Casimir bounds for a Heisenberg magnet on a graph of ten sites and eleven bonds

Site i has spin sᵢ and spin vector Sᵢ (ħ = 1). Enclose the lowest eigenvalue E₀ of
  (a) H = 2S₁·S₂ + 2S₂·S₃ + S₃·S₄ + 2S₃·S₅ + S₃·S₆ + S₅·S₇ + S₆·S₇ + 2S₆·S₈ + 2S₇·S₉ + 2S₈·S₉ + 2S₉·S₁₀, with all spins 1/2
  (b) H = S₁·S₂ + S₂·S₃ + S₃·S₄ + S₃·S₅ + S₃·S₆ + S₅·S₇ + 3S₆·S₇ + 2S₆·S₈ + 2S₇·S₉ + 3S₈·S₉ + S₉·S₁₀, with spin 2 on sites 1 and 3; 3/2 on sites 2, 5, 7, 8 and 10; 1 on sites 4, 6 and 9

Bounds are rounded outwards (lower ones down, upper ones up). Percentages come from the rounded numbers as printed.

(a) Giving each term its own lowest eigenvalue, E₀ ≥ −27/2. Larger blocks can do better, and the addition of angular momenta solves some of them.

If the spins of two groups of sites add up to p ≥ q, the scalar product of their spin vectors is at least −q(p + 1). Allowing stars (a site with some of its neighbours), write H as the sum of the left sides in
  S₁·S₂ ≥ −(1/2)·(3/2) = −3/4
  S₆·S₈ ≥ −3/4
  S₂·(S₁ + S₃) ≥ −(1/2)·2 = −1
  S₃·(S₂ + S₄ + S₅ + S₆) ≥ −(1/2)·3 = −3/2
  S₅·(S₃ + S₇) ≥ −1
  S₆·(S₇ + S₈) ≥ −1
  2S₉·(S₇ + S₈ + S₁₀) ≥ −2·(1/2)·(5/2) = −5/2
The shared terms add up: 1 + 1 = 2 for S₁·S₂, S₆·S₈, S₂·S₃, S₃·S₅. So E₀ ≥ −17/2 = −8.5. Allowing bipartite blocks (two groups with every bond between them) gains nothing.

For an upper bound, take a − b − c + d, where a = (1,2)(3,4)(5,7)(6,8)(9,10), b = (1,2)(3,5)(4,10)(6,8)(7,9), c = (1,2)(3,5)(4,10)(6,7)(8,9), d = (1,2)(3,5)(4,7)(6,8)(9,10) are products of singlets (↑↓ − ↓↑)/√2. Between two of them, Sᵢ·Sⱼ is −3/4 or 3/4 times the overlap if their bonds link i to j in an odd or even number of steps, and otherwise 0. So
  ⟨a|H|a⟩ = (3/4)(−2 − 1 − 1 − 2 − 2) = −6
  ⟨a|b⟩ = −1/4, ⟨a|H|b⟩ = (−3/16)(−2 − 1 − 2 − 1 − 2 − 2 − 2) = 9/4
  ⟨a|c⟩ = −1/8, ⟨a|H|c⟩ = (−3/32)(−2 − 1 − 2 − 1 − 1 − 1 − 2 − 2 − 2 − 2) = 3/2
  ⟨a|d⟩ = 1/2, ⟨a|H|d⟩ = (3/8)(−2 − 1 − 2 − 1 − 2 − 2) = −15/4
  ⟨b|H|b⟩ = (3/4)(−2 − 2 − 2 − 2) = −6
  ⟨b|c⟩ = 1/2, ⟨b|H|c⟩ = (3/8)(−2 − 2 − 1 − 2 − 2 − 2) = −33/8
  ⟨b|d⟩ = −1/2, ⟨b|H|d⟩ = (−3/8)(−2 − 2 − 2 − 2 − 2) = 15/4
  ⟨c|H|c⟩ = (3/4)(−2 − 2 − 1 − 2) = −21/4
  ⟨c|d⟩ = −1/4, ⟨c|H|d⟩ = (−3/16)(−2 − 2 − 1 − 2 − 2 − 2 − 2) = 39/16
  ⟨d|H|d⟩ = (3/4)(−2 − 2 − 2 − 2) = −6
and ⟨H⟩ = [−6 − 2·(9/4) − 2·(3/2) + 2·(−15/4) − 6 + 2·(−33/8) − 2·(15/4) − 21/4 − 2·(39/16) − 6]/[1 − 2·(−1/4) − 2·(−1/8) + 2·(1/2) + 1 + 2·(1/2) − 2·(−1/2) + 1 − 2·(−1/4) + 1] = −157/22 ≤ −7.1363.

Hence −8.5 ≤ E₀ ≤ −7.1363, a gap of 19% of the trial energy's depth below the spectrum's mean (at 0). Numerically (uncertified) E₀ ≈ −7.6950, so the lower bound has 59% of the slack.

(b) Term by term, E₀ ≥ −203/4.

Allowing stars, write H as the sum of the left sides in
  S₁·S₂ ≥ −(3/2)·3 = −9/2
  2S₈·S₉ ≥ −2·1·(5/2) = −5
  S₃·(S₂ + S₄ + S₅ + S₆) ≥ −2·6 = −12
  2S₆·(S₇ + S₈) ≥ −2·1·4 = −8
  S₇·(S₅ + S₆ + S₉) ≥ −(3/2)·(9/2) = −27/4
  S₉·(S₇ + S₈ + S₁₀) ≥ −1·(11/2) = −11/2
Here 2 + 1 = 3 for S₈·S₉, S₆·S₇; 1 + 1 = 2 for S₇·S₉. So E₀ ≥ −167/4 = −41.75. Allowing bipartite blocks gains nothing.

For an upper bound, take the state with
  S₁ + S₃ (spin 4) and S₂ + S₄ (spin 5/2) coupled to spin 3/2 down, with scalar product −25/2 and ⟨S₁ᶻ⟩ = ⟨S₃ᶻ⟩ = −3/2, ⟨S₂ᶻ⟩ = 9/10, ⟨S₄ᶻ⟩ = 3/5
  S₆ + S₉ (spin 2) and S₇ + S₈ + S₁₀ (spin 9/2) coupled to spin 5/2 down, with scalar product −11 and ⟨S₆ᶻ⟩ = ⟨S₉ᶻ⟩ = 5/7, ⟨S₇ᶻ⟩ = ⟨S₈ᶻ⟩ = ⟨S₁₀ᶻ⟩ = −55/42
  S₅ᶻ = 3/2
In a group of sites at its largest spin p, Sᵢ acts as sᵢ/p times the group's spin, and an inner bond gives sᵢsⱼ. The moments follow from a rule: if spins p and q are coupled to total spin S with Sᶻ = S, the first has the mean z component [S(S+1) + p(p+1) − q(q+1)]/(2S + 2). A bond between separate factors of the state gives ⟨Sᵢᶻ⟩⟨Sⱼᶻ⟩. This gives ⟨H⟩ = −15/4 − 15/4 − 5/2 + (−3/2)·(3/2) + (−3/2)·(5/7) + (3/2)·(−55/42) + 3·(−11/6) + 2·(−11/6) + 2·(−11/6) + 3·(−11/6) − 11/6 = −1489/42 ≤ −35.4523.

Hence −41.75 ≤ E₀ ≤ −35.4523, a gap of 18% of the trial energy's depth below the spectrum's mean (at 0).